14 repelling beads joined by 28 springs into an antiprism over a 7-gon

Classical beads a to n move in three dimensions. Each of the springs ab, ac, ad, an, bc, bm, bn, cd, ce, de, df, ef, eg, fg, fh, gh, gi, hi, hj, ij, ik, jk, jl, kl, km, lm, ln, mn has the energy r²/2, and each of the 91 pairs of beads adds 1/r, r being their distance. Springs can cross. Enclose the lowest energy E₀.

Bounds are rounded outwards (lower ones down, upper ones up), the best c down, and energies in other dimensions up. Gaps come from the printed bounds.

For any w > 0, 1/r ≥ m(w) − wr²/2 with m = (3/2)w^(1/3), and equality at w = 1/r³. Giving each pair a weight w leaves Σ m(w) plus a quadratic form in the positions, with the matrix Ω = L − L(w), where L is the springs' graph Laplacian and L(w) that of the weights. So Ω ⪰ 0 proves E₀ ≥ Σ m(w).

Equal weights. The degrees are 4, 4, 4, 4, 4, 4, 4, 4, 4, 4, 4, 4, 4, 4, and det(λ − L) = λ(λ − 4)(λ³ − 12λ² + 41λ − 29)²(λ³ − 14λ² + 63λ − 91)². Its lowest nonzero root, 0.9511, must cover the eigenvalue 14w of L(w), so w = 0.06793 (rounded down) and E₀ ≥ 55.69.

Paths. There are 28, 28, 28, 7 pairs at graph distances D = 1, 2, 3, 4. Try w = c/D³. By Cauchy–Schwarz a pair's r² is at most D times the sum of r² along a shortest path, so it loads each spring there by c/D², shared equally among such paths. The loads, divided by c, are
ad an bc bm ce df eg fh gi hj ik jl km ln: 1 + 3/4 + 5/9 + (3/2)/16 = 2.3993
ab ac bn cd de ef fg gh hi ij jk kl lm mn: 1 + 1/4 + 1/9 + (1/2)/16 = 1.3924
Loads up to 1 keep Ω ⪰ 0, so c ≈ 0.4168. The unrounded c gives m ≈ 1.1205, 0.5602, 0.3735, 0.2801 and E₀ ≥ 59.47. Testing Ω directly allows c = 0.5455, for 65.06.

Free weights. E is convex in the Gram matrix of the beads, so its minimum in 13 dimensions is easy to find, and its unrounded distances give the best w, here rounded down.
pairs | D | r | w | m
ab ac bn cd de ef fg gh hi ij jk kl lm mn | 1 | 1.050 | 0.864 | 1.428661
ad an bc bm ce df eg fh gi hj ik jl km ln | 1 | 1.461 | 0.32 | 1.025986
ae am bd bl cf cn dg eh fi gj hk il jm kn | 2 | 2.224 | 0.0908 | 0.674197
af al be bk cg cm dh dn ei fj gk hl im jn | 2 | 2.632 | 0.0548 | 0.569751
ag ak bf bj ch cl di dm ej en fk gl hm in | 3 | 3.121 | 0.0328 | 0.480156
ah aj bg bi ci ck dj dl ek em fl fn gm hn | 3 | 3.283 | 0.0282 | 0.456570
ai bh cj dk el fm gn | 4 | 3.446 | 0.0244 | 0.435065
Ω has the diagonal 1.194, 1.194, 1.194, 1.194, 1.194, 1.194, 1.194, 1.194, 1.194, 1.194, 1.194, 1.194, 1.194, 1.194, and exact elimination finds only the positive pivots 1.19, 1.18, 0.769, 0.752, 0.580, 0.556, 0.432, 0.391, 0.265, 0.184, 0.06, 0.01, 0.003. So E₀ ≥ 67.939. Weights of 14 digits (0.02 s) give 67.966432, and with the best of 150 descents in 3D,
67.966432 ≤ E₀ ≤ 67.966433.

Relative to the upper bound, the gap is 18% with equal weights, 13% with paths, 4.3% with the best c and under 0.0001% with free weights. The relaxed optimum spans 3 dimensions (numerically), with Σx² = 19.8, 19.8, 1.89 along its principal axes. The best energies found in 1D (97.9784) and in 2D (69.1364) obey the same bound.